The spectral gap from a supersymmetric partner

(a) On the line let W = tanh³x + tanh x and H₋ = −d²/dx² + W² − W′. Bound the gap Δ above its ground state.
(b) As in (a), with W = tanh³x + 2 tanh x.
(c) As in (a), with W = tanh³x + 6 tanh x.

Bounds are rounded outwards (lower ones down, upper ones up). Percentages come from the rounded numbers as printed.

(a) With Q = d/dx + W, H₋ = Q†Q annihilates the normalizable exp(−∫W). QQ† has the same spectrum without that zero, so Δ is the lowest level of H = QQ† = −d²/dx² + V, with V = W² + W′. Put t = tanh x ∈ (−1, 1), so that t′ = 1 − t² and V = t⁶ − t⁴ + 3t² + 1, which tends to 4 on the left and 4 on the right.

The Bakry–Émery bound Δ ≥ inf 2W′ says nothing, as 2W′ = −6t⁴ + 4t² + 2 gets down to 0.

For real w(x), integrating ‖ψ′ + wψ‖² by parts gives H = A†A + U, with A = d/dx + w and U = V + w′ − w². As A†A ≥ 0, Δ ≥ inf U, and a number lies under U if the difference can be written with no negative term.

With w = at, U = t⁶ − t⁴ + (−a² − a + 3)t² + a + 1, and inf U is largest near a = 1.23. For w = 37t/30,
  w′ = 37/30 − 37t²/30 and w² = 1369t²/900
  U = t⁶ − t⁴ + 221t²/900 + 67/30
  U − 1003/450 = t⁶ − t⁴ + 221t²/900 + 1/225 = t²(t² − 1/2)² + (1/225)(1 − t²) ≥ 0
so Δ ≥ 1003/450 > 2.22888.

No orthogonality is needed for an upper bound on the partner. Take ψ = φ = (sech x)^(5/4), so that ψ′/φ = −5t/4. Averaging over the normalized φ², (n + 5/2)⟨tⁿ⁺¹⟩ = n⟨tⁿ⁻¹⟩, so ⟨t²⟩ = 2/7, ⟨t⁴⟩ = 12/77 and ⟨t⁶⟩ = 8/77. Then
  kinetic = ⟨25t²/16⟩ = 25/56
  potential = ⟨t⁶ − t⁴ + 3t² + 1⟩ = 8/77 − 12/77 + 6/7 + 1 = 139/77
and Δ ≤ 25/56 + 139/77 = 1387/616 < 2.25163.

So 2.22888 ≤ Δ ≤ 2.25163, a gap of 1.0% of Δ itself. Numerically (uncertified) Δ ≈ 2.251411. On the same scale the lower bound misses it by 1.0%, and the upper by 0.0097%.

(b) Put t = tanh x ∈ (−1, 1), so that t′ = 1 − t² and V = t⁶ + t⁴ + 5t² + 2, which tends to 9 on the left and 9 on the right.

The Bakry–Émery bound Δ ≥ inf 2W′ says nothing, as 2W′ = −6t⁴ + 2t² + 4 gets down to 0.

With w = at, U = t⁶ + t⁴ + (−a² − a + 5)t² + a + 2, and inf U is largest near a = 1.91. For w = 15t/8,
  w′ = 15/8 − 15t²/8 and w² = 225t²/64
  U = t⁶ + t⁴ − 25t²/64 + 31/8
  U − 23/6 = t⁶ + t⁴ − 25t²/64 + 1/24 = (t² − 1/6)²(t² + 4/3) + 5t²/192 + 1/216 ≥ 0
so Δ ≥ 23/6 > 3.8333.

Take ψ = φ = sech²x, so that ψ′/φ = −2t. Averaging over the normalized φ², (n + 4)⟨tⁿ⁺¹⟩ = n⟨tⁿ⁻¹⟩, so ⟨t²⟩ = 1/5, ⟨t⁴⟩ = 3/35 and ⟨t⁶⟩ = 1/21. Then
  kinetic = ⟨4t²⟩ = 4/5
  potential = ⟨t⁶ + t⁴ + 5t² + 2⟩ = 1/21 + 3/35 + 1 + 2 = 47/15
and Δ ≤ 4/5 + 47/15 = 59/15 < 3.9334.

So 3.8333 ≤ Δ ≤ 3.9334, a gap of 2.5% of Δ itself. Numerically (uncertified) Δ ≈ 3.93176. On the same scale the lower bound misses it by 2.5%, and the upper by 0.042%.

(c) Put t = tanh x ∈ (−1, 1), so that t′ = 1 − t² and V = t⁶ + 9t⁴ + 33t² + 6, which tends to 49 on the left and 49 on the right.

The Bakry–Émery bound Δ ≥ inf 2W′ says nothing, as 2W′ = −6t⁴ − 6t² + 12 gets down to 0.

With w = at, U = t⁶ + 9t⁴ + (−a² − a + 33)t² + a + 6, and inf U is largest near a = 5.40. For w = 27t/5,
  w′ = 27/5 − 27t²/5 and w² = 729t²/25
  U = t⁶ + 9t⁴ − 39t²/25 + 57/5
  U − 453/40 = t⁶ + 9t⁴ − 39t²/25 + 3/40 = (1014/125)(t² − 5/52)² + t⁶ + 111t⁴/125 ≥ 0
so Δ ≥ 453/40 = 11.325.

Take ψ = φ = (sech x)^(11/2), so that ψ′/φ = −11t/2. Averaging over the normalized φ², (n + 11)⟨tⁿ⁺¹⟩ = n⟨tⁿ⁻¹⟩, so ⟨t²⟩ = 1/12, ⟨t⁴⟩ = 1/56 and ⟨t⁶⟩ = 5/896. Then
  kinetic = ⟨121t²/4⟩ = 121/48
  potential = ⟨t⁶ + 9t⁴ + 33t² + 6⟩ = 5/896 + 9/56 + 11/4 + 6 = 7989/896
and Δ ≤ 121/48 + 7989/896 = 30743/2688 < 11.4372.

So 11.3250 ≤ Δ ≤ 11.4372, a gap of 0.98% of Δ itself. Numerically (uncertified) Δ ≈ 11.43579. On the same scale the lower bound misses it by 0.97%, and the upper by 0.012%.